Ising model on the edge-centred cubic lattice, with J₁, J₂, J₃, J₃′ and h

The infinite edge-centred cubic lattice consists of the integer points (x, y, z) with no odd coordinate (type A) or one (type B), with metric R² = x² + y² + z². Each site has a spin σ = ±1, and H = Σ J σᵢσⱼ − Σ h σᵢ, counting each pair once, with couplings labelled by symmetry class.

class | R² | example | pairs per site
1 | 1 | (0,0,0) to (1,0,0), A–B | 3/2
2 | 2 | (1,0,0) to (0,1,0), B–B | 3
3 | 4 | (0,1,0) to (2,1,0), B–B, no site at its midpoint | 3/2
3′ | 4 | (0,0,0) to (2,0,0), A–A | 3/4

Bound the ground-state energy per site, E₀, for (J₁, J₂, J₃, J₃′, h) = (−3, 1, 1, 1, 1), (−10, 4, 1, 2, 10), (3, 2, 1, 3, 9) and (6, 4, 1, 2, 1).

With spatial averages M = ⟨σ⟩ and C = ⟨σᵢσⱼ⟩, the energy per site is E = (3/2)J₁C₁ + 3J₂C₂ + (3/2)J₃C₃ + (3/4)J₃′C₃′ − (1/4)hM_A − (3/4)hM_B. An inequality that holds in every state of a small cluster can be averaged over all the cluster's symmetry images. That makes it a linear constraint on these moments in any configuration, periodic or not. Below, a, b, c, … are the values on a cluster's sites, in order, and brackets give the classes of their pairs. Each step adds a constraint that the last optimum violates, and minimizes E again. The steps were picked from a wider search, with the final certificate known.

For (−3, 1, 1, 1, 1), E = −(1/4)M_A − (3/4)M_B − (9/2)C₁ + 3C₂ + (3/2)C₃ + (3/4)C₃′. Term by term, E ≥ −43/4 at the moments (M_A, M_B, C₁, C₂, C₃, C₃′) = (1, 1, 1, −1, −1, −1).
On the pair a (0,1,0), b (2,1,0) [types BB; in class 3], L₁ = ⟨(1−a)(1−b)⟩ = 1 − 2M_B + C₃ ≥ 0. It was −2 at the last optimum; now linear programming gives E ≥ −10 at (1, 0, 1, −1, −1, −1).
On (0,0,0), (1,0,0) [types AB; in class 1], L₂ = ⟨(1−a)(1+b)⟩ = 1 − M_A + M_B − C₁ ≥ 0. It was −1; now E ≥ −39/4 at (0, 0, 1, −1, −1, −1).
On the right triangle a (0,0,0), b (1,0,0), c (0,1,0) [types ABB; ab, ac in class 1; bc in 2], ⟨(b+c−a)²⟩ = 3 − 4C₁ + 2C₂ ≥ 1, as the sum is odd, so L₃ = 1 − 2C₁ + C₂ ≥ 0. It was −2; now E ≥ −11/2 at (1, 0, 0, −1, −1, −1).
On (0,0,0), (2,0,0) [types AA; in class 3′], L₄ = ⟨(1−a)(1−b)⟩ = 1 − 2M_A + C₃′ ≥ 0. It was −2; now E ≥ −21/4 at (0, 0, 0, −1, −1, −1).
On (1,0,0), (0,1,0), (2,1,0) [types BBB; ab, ac in 2; bc in 3], (a+b+c)² ≥ 1 gives L₅ = 1 + 2C₂ + C₃ ≥ 0. It was −2; now E ≥ −9/2 at (0, 0, 1/2, 0, −1, −1).
On (0,0,0), (1,0,0), (2,0,0) [types ABA; ab, bc in 1; ac in 3′], (a−b+c)² ≥ 1 gives L₆ = 1 − 2C₁ + C₃′ ≥ 0. It was −1; now E ≥ −31/8 at (1/2, 0, 1/2, 0, −1, 0).
The certificate is E + 31/8 = (3/8)L₁ + (13/8)L₃ + (1/8)L₄ + (11/16)L₅ + (5/8)L₆ + (7/16)(1 + C₃), in which no term is negative. From above, a search of periodic cells suggests σ = −1 only at (0,0,0), (1,0,0), (3,0,0), (0,1,0), (0,3,0), (0,0,1), (0,0,3), with periods (2,2,2), (2,−2,2), (−2,2,2) (16-site cell). Per cell 6 of 24, 24 of 48, 24 of 24 and 6 of 12 pairs are antiparallel, which matches the optimum, so E₀ = −31/8.
Relative to the ordering energy (a uniformly random configuration’s energy minus this one’s), 31/8, the gap went 177%, 158%, 152%, 42%, 35%, 16%, 0, and dropping one constraint reopens it to 19% (L₁), 61% (L₃), 35% (L₅) or 16% (L₆). Dropping just L₄ costs nothing. For general couplings the multipliers are 3h/8 on L₁, (h − 6J₁ − 6J₃′)/8 on L₃, h/8 on L₄, (6J₁ + 24J₂ + 6J₃′ − h)/16 on L₅, (6J₃′ − h)/8 on L₆ and (24J₃ − 6J₁ − 24J₂ − 6J₃′ − 5h)/16 on (1 + C₃). Varying h alone, the proof holds for 0 ≤ h ≤ 12/5.

For (−10, 4, 1, 2, 10), E = −(5/2)M_A − (15/2)M_B − 15C₁ + 12C₂ + (3/2)C₃ + (3/2)C₃′. With L₁ to L₆, E ≥ −39/2 at (0, 1, 0, −1, 1, −1).
On (1,0,0), (0,1,0) [types BB; in class 2], L₇ = ⟨(1−a)(1−b)⟩ = 1 − 2M_B + C₂ ≥ 0. It was −2; now E ≥ −40/3 at (1/3, 1/3, 1/3, −1/3, −1/3, −1/3).
On the square a (1,0,0), b (0,1,0), c (2,1,0), d (1,2,0) [types BBBB; ab, ac, bd, cd in 2; ad, bc in 3], ⟨(a+b+c+d−1)²⟩ = 5 − 8M_B + 8C₂ + 4C₃ ≥ 1, so L₈ = 1 − 2M_B + 2C₂ + C₃ ≥ 0. It was −2/3; now E ≥ −25/2 at (1/2, 1/2, 1/2, 0, 0, 0).
On the tetrahedron a (0,0,0), b (1,0,0), c (0,1,0), d (0,0,1) [types ABBB; ab, ac, ad in 1; bc, bd, cd in 2], ⟨(b+c+d−a−1)²⟩ = 5 + 2M_A − 6M_B − 6C₁ + 6C₂ ≥ 1, so L₉ = 2 + M_A − 3M_B − 3C₁ + 3C₂ ≥ 0. It was −1/2; now E ≥ −49/4 at (1, 1/2, 1/2, 0, 0, 1).
The certificate is E + 49/4 = (3/8)L₁ + (27/4)L₃ + (3/2)L₄ + (3/2)L₇ + (9/8)L₈ + (1/2)L₉. Take σ = −1 only at (2,1,0), (2,3,0), (0,0,1), (1,2,2), (3,2,2), (0,0,3), with periods (4,0,0), (0,4,0), (0,0,4) (32-site cell). Per cell 12 of 48, 48 of 96, 24 of 48 and 0 of 24 pairs are antiparallel, which matches the optimum, so E₀ = −49/4.
Relative to the ordering energy, 49/4, the gap went 59%, 8.8%, 2.0%, 0, and dropping one constraint reopens it to 6.1% (L₁), 8.2% (L₃), 18% (L₄), 6.1% (L₈) or 2.0% (L₉). Dropping just L₇ costs nothing. As C₁ = 1/2 − (1/4)L₁ − (1/2)L₃ + (1/4)L₈, any configuration within ε of E₀ has 1/2 − (2/3)ε ≤ C₁ ≤ 1/2 + (2/9)ε.

For (3, 2, 1, 3, 9), E = −(9/4)M_A − (27/4)M_B + (9/2)C₁ + 6C₂ + (3/2)C₃ + (9/4)C₃′. With L₁ to L₉, E ≥ −45/4 at (0, 0, −1, −1, 1, −1).
On the sites of L₆, (a+b+c)² ≥ 1 gives L₁₀ = 1 + 2C₁ + C₃′ ≥ 0. It was −2; now E ≥ −9 at (1, 0, −1, −1, 1, 1).
On the sites of L₂, L₁₁ = ⟨(1−a)(1−b)⟩ = 1 − M_A − M_B + C₁ ≥ 0. It was −1; now E ≥ −63/8 at (1/2, 0, −1/2, −1, 1, 0).
On (1,0,0), (0,1,0), (0,0,1) [types BBB; all pairs in class 2], (a+b+c)² ≥ 1 gives L₁₂ = 1 + 3C₂ ≥ 0. It was −2; now E ≥ −27/4 at (1/3, 1/3, −1/3, −1/3, 1/3, −1/3).
On the sites of L₉, ⟨(a+b+c+d−1)²⟩ = 5 − 2M_A − 6M_B + 6C₁ + 6C₂ ≥ 1, so L₁₃ = 2 − M_A − 3M_B + 3C₁ + 3C₂ ≥ 0. It was −4/3; now E ≥ −6 at (0, 1/3, 0, −1/3, 1/3, −1).
The certificate is E + 6 = (27/32)L₄ + (33/32)L₇ + (3/2)L₈ + (45/32)L₁₀ + (3/32)L₁₂ + (9/16)L₁₃. Take σ = −1 only at (0,0,0), (1,2,0), (0,0,1), (0,2,2), (1,2,2), (0,0,3), with periods (2,0,2), (2,0,−2), (0,4,0) (16-site cell). Per cell 12 of 24, 32 of 48, 8 of 24 and 12 of 12 pairs are antiparallel, which matches the optimum, so E₀ = −6.
Relative to the ordering energy, 6, the gap went 88%, 50%, 31%, 13%, 0, and dropping one constraint reopens it to 17% (L₄), 4.2% (L₇), 17% (L₈), 13% (L₁₀) or 13% (L₁₃). Dropping just L₁₂ costs nothing. The simpler choice of σ = −1 only at (0,0,0), (0,1,0), (0,1,2), with periods (2,2,0), (2,0,2), (0,2,2) (8-site cell) has moments (0, 1/3, 0, −1/3, 1, −1), so the certificate's nonzero term is L₈ = 2/3, and it lies (3/2)·(2/3) = 1 above the lower bound.

For (6, 4, 1, 2, 1), E = −(1/4)M_A − (3/4)M_B + 9C₁ + 12C₂ + (3/2)C₃ + (3/2)C₃′. With L₁ to L₁₃, E ≥ −23/2 at (1, −1, −1, −1/3, −1/3, 1).
On the sites of L₃, (a+b+c)² ≥ 1 gives L₁₄ = 1 + 2C₁ + C₂ ≥ 0. It was −4/3; now E ≥ −8 at (1/3, −1/9, −1/3, −1/3, −1/3, −1/3).
The certificate is E + 8 = (3/2)L₅ + (3/2)L₁₀ + (15/8)L₁₂ + (1/4)L₁₃ + (21/8)L₁₄. Take σ = −1 only at (0,0,0), (0,2,0), (1,2,0), (0,0,1), (0,1,2), (1,2,2), (0,3,2), (0,0,3), with periods (2,0,2), (2,0,−2), (0,4,0) (16-site cell). Per cell 16 of 24, 32 of 48, 16 of 24 and 8 of 12 pairs are antiparallel, and the moments are (0, 0, −1/3, −1/3, −1/3, −1/3), so E₀ = −8.
Relative to the ordering energy, 8, the gap went 44%, 0, and dropping one constraint reopens it to 10% (L₅), 13% (L₁₀), 47% (L₁₂), 1.0% (L₁₃) or 44% (L₁₄). The simpler choice of σ = −1 only at (0,1,0), (0,0,1), (1,0,2), (0,0,3), with periods (2,0,0), (0,2,0), (0,0,4) (8-site cell) has moments (1, −1/3, −1/3, −1/3, 1/3, 1), so the certificate's nonzero terms are L₅ = 2/3 and L₁₀ = 4/3, and it lies (3/2)·(2/3) + (3/2)·(4/3) = 3 above the lower bound.

The searches whose results were kept took 0.6 s.